Partition function of an Ising spin glass on a small-world ring

Spins σ = ±1 on sites a to i have H = −ΣJσσ′ over 15 bonds.
J = 1: bc, bg, di, ef, gh
J = −1: ad, cd, de, fg
J = 3: ae, ei, hi
J = −3: ab, ai, cf
Bound ln Z at kT = 4.

Bounds are rounded outwards (lower ones down, upper ones up), and the gaps between them come from the printed numbers.

As a trial state, keep only the tree ab, ad, ae, bg, cf, di, ef, hi. Correlations multiply along it, with t₁ = tanh(1/4) = 0.2449 and t₃ = tanh(3/4) = 0.6351, so the other bonds' J⟨σσ⟩ are: ai via d, 3t₁²; bc via aef, t₁t₃³; cd via fea, −t₁²t₃²; de via a, t₁t₃; ei via ad, −3t₁²t₃; fg via eab, t₁²t₃²; gh via badi, t₁³t₃². Gibbs–Bogoliubov adds (3t₁² + t₁t₃ − 3t₁²t₃ + t₁t₃³ + t₁³t₃²)/T to 9 ln 2 + 4 ln cosh(3/4) + 4 ln cosh(1/4), so ln Z ≥ 7.467. Retuning the tree's correlations gives 7.497, with ad moving most, to −0.45.

If a random tree contains each bond with probability ρ, then H is the mean of tree models with couplings J/ρ, and convexity bounds ln Z from above. With the two trees
ab, ae, bc, di, ef, ei, fg, hi
ab, ad, ai, bg, cd, cf, de, gh
equally likely, ln Z ≤ 9 ln 2 + ln cosh(3/4) + (9/2) ln cosh(1/2) + (5/2) ln cosh(3/2) ≤ 9.176. Weighting all spanning trees by Π|J| makes ρ = |J| times the effective resistance: it runs from about 0.33 on ad to about 0.85 on hi. The unrounded values give 9.002.

Any n sites can hold Σρ ≤ n − 1, and within that limit the best ρ evens out |J|/ρ. Taking the densest part each time, and then contracting it, gives ae, ai, ei, with Σ|J| = 9 for two tree bonds; then the rest, with Σ|J| = 18 for six tree bonds. So ln Z ≤ 9 ln 2 + 2 ln cosh(9/8) + 6 ln cosh(3/4) ≤ 8.853, whatever the signs.

Splitting Z by the relative signs of some spins merges them into one, which feels the sum of their fields. Each line bounds one branch's ln Z with its own best ρ, after any constant ΣJσσ′/T among the merged spins.
e = i: field f + 3h; 3/4 + 8 ln 2 + 3 ln cosh(3/4) + 4 ln cosh(7/16) ≤ 7.442
e = −i: field 6a − 2d + f − 3h; −3/4 + 8 ln 2 + ln cosh(3/2) + 6 ln cosh(3/4) ≤ 7.201
e = i = g: field b + 4h; 3/4 + 7 ln 2 + ln cosh(1) + 2 ln cosh(3/4) + 2 ln cosh(3/8) + ln cosh(1/4) ≤ 6.7208
e = i = −g: field −b + 2f + 2h; 3/4 + 7 ln 2 + 2 ln cosh(3/4) + 4 ln cosh(1/2) ≤ 6.5991
e = −i = g: field 6a + b − 2d − 2h; −3/4 + 7 ln 2 + ln cosh(3/2) + ln cosh(1) + 2 ln cosh(3/4) + 2 ln cosh(1/2) ≤ 6.1481
e = −i = −g: field 6a − b − 2d + 2f − 4h; −3/4 + 7 ln 2 + ln cosh(3/2) + 2 ln cosh(1) + 3 ln cosh(5/6) ≤ 6.7647
e = i = g = c: field 2b − d − 3f + 4h; 3/4 + 6 ln 2 + ln cosh(1) + 2 ln cosh(3/4) + 2 ln cosh(1/2) ≤ 6.0995
e = i = g = −c: field d + 3f + 4h; 3/4 + 6 ln 2 + ln cosh(1) + 2 ln cosh(3/4) + 2 ln cosh(1/4) ≤ 5.9211
e = i = −g = c: field −d − f + 2h; 3/4 + 6 ln 2 + ln cosh(3/4) + ln cosh(1/2) + 3 ln cosh(1/4) ≤ 5.3801
e = i = −g = −c: field −2b + d + 5f + 2h; 3/4 + 6 ln 2 + ln cosh(5/4) + ln cosh(3/4) + 3 ln cosh(1/2) ≤ 6.1633
e = −i = g = c: field 6a + 2b − 3d − 3f − 2h; −3/4 + 6 ln 2 + ln cosh(3/2) + ln cosh(5/4) + ln cosh(1) + ln cosh(3/4) + ln cosh(1/2) ≤ 5.7123
e = −i = g = −c: field 6a − d + 3f − 2h; −3/4 + 6 ln 2 + ln cosh(3/2) + 2 ln cosh(3/4) + 2 ln cosh(1/2) ≤ 5.0211
e = −i = −g = c: field 6a − 3d − f − 4h; −3/4 + 6 ln 2 + ln cosh(3/2) + 2 ln cosh(1) + ln cosh(3/4) + ln cosh(1/4) ≤ 5.4211
e = −i = −g = −c: field 6a − 2b − d + 5f − 4h; −3/4 + 6 ln 2 + ln cosh(3/2) + 2 ln cosh(5/4) + ln cosh(1) + ln cosh(1/2) ≤ 6.0898
The table sums Z over these branches and those of further splits, giving each its own retuned tree for the lower bound. The spins are picked greedily for the upper bound, in an untimed search. Gaps are relative to ln Z − 9 ln 2, which by enumeration is 1.552.
spins merged | ln Z ≥ | ln Z ≤ | gap | time
ei | 7.701 | 8.022 | 21% | 0.09 s
eig | 7.752 | 7.972 | 14% | 0.1 s
eigc | 7.776 | 7.876 | 6.4% | 0.2 s
eigca | 7.789 | 7.790 | 0.064% | 0.03 s

Of four rings of 3 bonds, aei and dei are frustrated; of six rings of 4 bonds, abcd, adei, adie and cdef are frustrated. Enumeration gives the levels −19 (×2), −15 (×14), −13 (×14), −11 (×16), … and ln Z = 7.790. Bethe's choice ρ = 1 gives 8.066, which the bounds already show to be too high. At other temperatures, without branching, ln Z is bounded as follows.
T | tree ≥ | exact | reweighted ≤
16 | 6.32 | 6.35 | 6.43
8 | 6.58 | 6.68 | 6.96
2 | 10.85 | 11.16 | 14.51
1 | 19.77 | 19.83 | 27.71